⁸⁷Zr in the p1/2–g9/2 shell model with a surface delta force, spin 1/2

⁸⁷Zr is modelled as two protons and nine neutrons outside an inert ⁷⁶Sr core, in the finite basis of the orbits 1p1/2 and 0g9/2 at ε = 0 and 0.9 MeV. They interact only through the surface delta force −4πA δ(Ω₁₂), with all radial integrals set to 1 and A = 0.3 MeV. Bound E, the lowest of the 32 levels with spin I = 1/2 and either parity.

After allowing for any numerical error, bounds are rounded outwards (lower ones down, upper ones up). Gaps come from the printed numbers.

Diagonal elements of the interaction V, in MeV:
p1/2–p1/2, J = 0, 1: −0.30, −0.30
p1/2–g9/2, J = 4, 5: −0.60, −0.33 (T = 0) and 0, −0.27 (T = 1)
g9/2–g9/2, J = 0…9: −1.50, −0.77, −0.36, −0.34, −0.19, −0.27, −0.11, −0.30, −0.06, −0.54
Between J = 0 pairs in p1/2, g9/2, V ≈ [−0.30, −0.67; −0.67, −1.50].

Average over all determinants of protons (p1/2)², neutrons (p1/2)² (g9/2)⁷. Pair counts times means of the unrounded V, isospin 0 then 1, are 3·(−0.3000) + 3·(−0.3000) for p1/2–p1/2, 7·(−0.4500) + 21·(−0.1500) for p1/2–g9/2 and 21·(−0.1667) for g9/2–g9/2. With Σε = 6.3, this centroid, taken without regard to spin, is −5.30.

H is the sum over 55 pairs of V + (ε₁ + ε₂)/10, whose lowest eigenvalues, with their (J, T), are at least −1.653 (0⁺, 1), −0.827 (1⁺, 0), −0.511 (4⁻, 0) and −0.365 (9⁺, 0). So E ≥ 55·(−1.653) ≥ −90.92. By Sasaki's bound one pair state holds at most (11 − 1)/2 = 5 pairs, so filling the multiplets gives E ≥ 15·(−1.653) + 15·(−0.827) + 25·(−0.511) ≥ −49.98.

Minimizing ⟨H⟩ over two-body density matrices that obey necessary conditions gives a lower bound. Coupled to good angular momentum, the matrix has 18 entries, with ⟨I²⟩ = 3/4 and ⟨T²⟩ ≥ 63/4. D, Q and G require ⟨O†O⟩ ≥ 0 for O = aa, a†a† and a†a, and T1 and T2 require ⟨O†O + OO†⟩ ≥ 0 for a†a†a† and a†a†a, in blocks labelled by the rank, parity and isospin of O. Where a row's optimum clearly violates a block not yet imposed, one is named. The last row gives up isospin averaging, to fix exactly Z = 2 valence protons.
conditions | blocks, largest size | E ≥ | gap | violated eigenvalue | time
D | 14, 2 | −52.75 | 4026% | G(1⁺, 0): −11 | 8 ms
DQ | 28, 2 | −49.21 | 3718% | G(1⁺, 0): −4.6 | 20 ms
DG | 38, 2 | −9.73 | 285% | Q(1⁺, 0): −0.21 | 30 ms
DQG | 52, 2 | −9.48 | 263% | T2(11/2⁺, 1/2): −0.18 | 40 ms
+T1 | 93, 5 | −9.41 | 257% | T2(11/2⁺, 1/2): −0.18 | 80 ms
+T2 | 140, 16 | −8.20 | 152% | – | 0.2 s
+sharp Z | 156, 32 | −7.90 | 126% | – | 0.5 s
From above, diagonalization in the better parity sector (487 states, 80 ms) gives −6.45. So −7.90 ≤ E ≤ −6.45 MeV, with the lower bound from the +sharp Z row, whose own certificate isn't printed. Gaps to that upper bound are shares of 1.15 MeV, the trial state's gain below the centroid.

In the trial state, the DQG certificate's squares make up its gap of 3.03 MeV (G 83%, D 10%, Q 7%). Of its 24 G blocks, these matter most. Listed, from unrounded values, are the lowest eigenvalue at the DQ optimum, the MeV lost if the block is dropped, its squares' value in the trial state, and the main transitions in its leading square.
block | eigenvalue | loss | value | transitions
(5⁻, 0) | −2.68 | 1.3 | 1.01 | 61% g9/2→p1/2, 39% p1/2→g9/2
(1⁺, 0) | −4.65 | 1.2 | 0.06 | 93% g9/2→g9/2, 7% p1/2→p1/2
(3⁺, 0) | −1.94 | 1.2 | 0.01 | 100% g9/2→g9/2
(1⁺, 1) | −1.24 | 0.94 | 1.05 | 75% g9/2→g9/2, 25% p1/2→p1/2
(5⁺, 0) | −1.80 | 0.42 | 0.03 | 100% g9/2→g9/2
(4⁻, 0) | −2.67 | 0.21 | 0.30 | 72% g9/2→p1/2, 28% p1/2→g9/2
(7⁺, 0) | −1.50 | 0.15 | 0.02 | 100% g9/2→g9/2
(9⁺, 0) | −1.47 | 0.098 | 0.02 | 100% g9/2→g9/2

The orbits' occupations (uncertified), and the number of pairs in the fullest J = 0 isotriplet:
optimum | p1/2 | g9/2 | pairs
DQ | 2.12 | 8.88 | 29.59
DQG | 2.30 | 8.70 | 3.04
+T1 | 2.48 | 8.52 | 2.98
+T2 | 3.18 | 7.82 | 2.89
diagonalization | 2.45 | 8.55 | 2.08

The lowest level of each of these spins, with the same H, has these two lower bounds and upper bound:
I | DQG | +T2, proton number fixed exactly | E ≤
1/2 | −9.48 | −7.90 | −6.45
3/2 | −9.48 | −7.87 | −5.90
5/2 | −9.47 | −7.82 | −5.98
7/2 | −9.46 | −7.74 | −6.11
9/2 | −9.43 | −7.63 | −7.03
11/2 | −9.39 | −7.49 | −5.90
13/2 | −9.35 | −7.32 | −5.92
These figures can't order I = 1/2, 3/2, 5/2, 7/2, 11/2 or 13/2 against I = 9/2.